Building the Kantorovich potential of four electrons on 9 sites of a body-centred cubic lattice

A finite lattice model has four electrons, at most one per site. With coordinates in units of 1/√3, the sites are A (2,2,0), B (3,1,1), C (1,3,1), D (3,3,1), E (0,0,2), F (2,0,2), G (2,2,2), H (1,1,3), J (3,1,3). The Coulomb pair energy 100/r is rounded to w = 100, 87, 61, 52, 50, 40 at squared distances r² = 1, 4/3, 8/3, 11/3, 4, 19/3. The mean occupations are ρ = A 0.4, B 0.6, C 0.2, D 0.8, E 0.2, F 0.4, G 0.4, H 0.2, J 0.8. A plan is a mixture of configurations (lists of occupied sites) with these means, and V is the least mean repulsion of any plan. No quantum state with these occupations has less.

The pair energies are
    B   C   D  E   F   G   H   J
A 100 100 100 50  61  87  52  52
B      61  87 52 100 100  61  87
C          87 52  52 100  61  50
D             40  52 100  50  61
E                 87  61 100  52
F                     87 100 100
G                        100 100
H                             87

Given any potential u on the sites, call a configuration's repulsion minus its sum of u its net energy. If c is the lowest of the 126 net energies, averaging gives V ≥ c + Σ u_i ρ_i. Start from the potential of ρ less the one unit of charge nearest the site (its own first), rounded: u = A 221, B 254, C 190, D 217, E 147, F 229, G 282, H 199, J 220. The lowest is AEGJ, with c = 402 − 221 − 147 − 282 − 220 = −468, so V ≥ −468 + 902 = 434.

If every lowest configuration has at most k electrons in a set S, but ρ(S) > k, raising u on S by δ gains δ(ρ(S) − k), until a fuller configuration ties. Each step scans many sets for an S with a large gain. It lists the configurations that are lowest, then one that ties with them soonest and its present net energy.
1. S = BCDFH has ρ = 2.2 but gets none from AEGJ. ADFG has 2 there, at 487 − 221 − 217 − 229 − 282 = −462, so δ = 6/2 = 3. Now u = (221, 257, 193, 220, 147, 232, 282, 202, 220), c = −468, V ≥ 440.6.
2. S = ABCDGJ has ρ = 3.2 but gets 3 from ADFG, AEGJ, AFGJ. BCDJ has 4 there, at 433 − 257 − 193 − 220 − 220 = −457, so δ = 11. Now u = (232, 268, 204, 231, 147, 232, 293, 202, 231), c = −501, V ≥ 442.8.
3. S = BEFH has ρ = 1.4 but gets 1 from ADFG, AEGJ, AFGJ, BCDJ. BDEG has 2 there, at 440 − 268 − 231 − 147 − 293 = −499, so δ = 2. Now u = (232, 270, 204, 231, 149, 234, 293, 204, 231), c = −503, V ≥ 443.6.
4. S = DEFJ has ρ = 2.2 but gets 2 from ADFG, AEGJ, AFGJ, BCDJ, BDEG, BDHJ. ADFJ has 3 there, at 426 − 232 − 231 − 234 − 231 = −502, so δ = 1. Now u = (232, 270, 204, 232, 150, 235, 293, 204, 232), c = −505, V ≥ 443.8.

The lowest configurations can now be mixed into ρ, and such a plan attains the bound:
probability | configuration | repulsion | sum of u
0.2 | ADFG | 100 + 61 + 87 + 52 + 100 + 87 = 487 | 992
0.2 | AFGJ | 61 + 87 + 52 + 87 + 100 + 100 = 487 | 992
0.2 | BCDJ | 61 + 87 + 87 + 87 + 50 + 61 = 433 | 938
0.2 | BDEJ | 87 + 52 + 87 + 40 + 61 + 52 = 379 | 884
0.2 | BDHJ | 87 + 61 + 87 + 50 + 61 + 87 = 433 | 938
Hence V = 0.2·487 + 0.2·487 + 0.2·433 + 0.2·379 + 0.2·433 = 443.8, which is 93.76 below the mean field, Σ_{i<j} w_ij ρ_i ρ_j = 537.56. Relative to that 93.76, the gap was 10% initially, 3.4% after step 1, 1.1% after step 2 and 0.21% after step 3.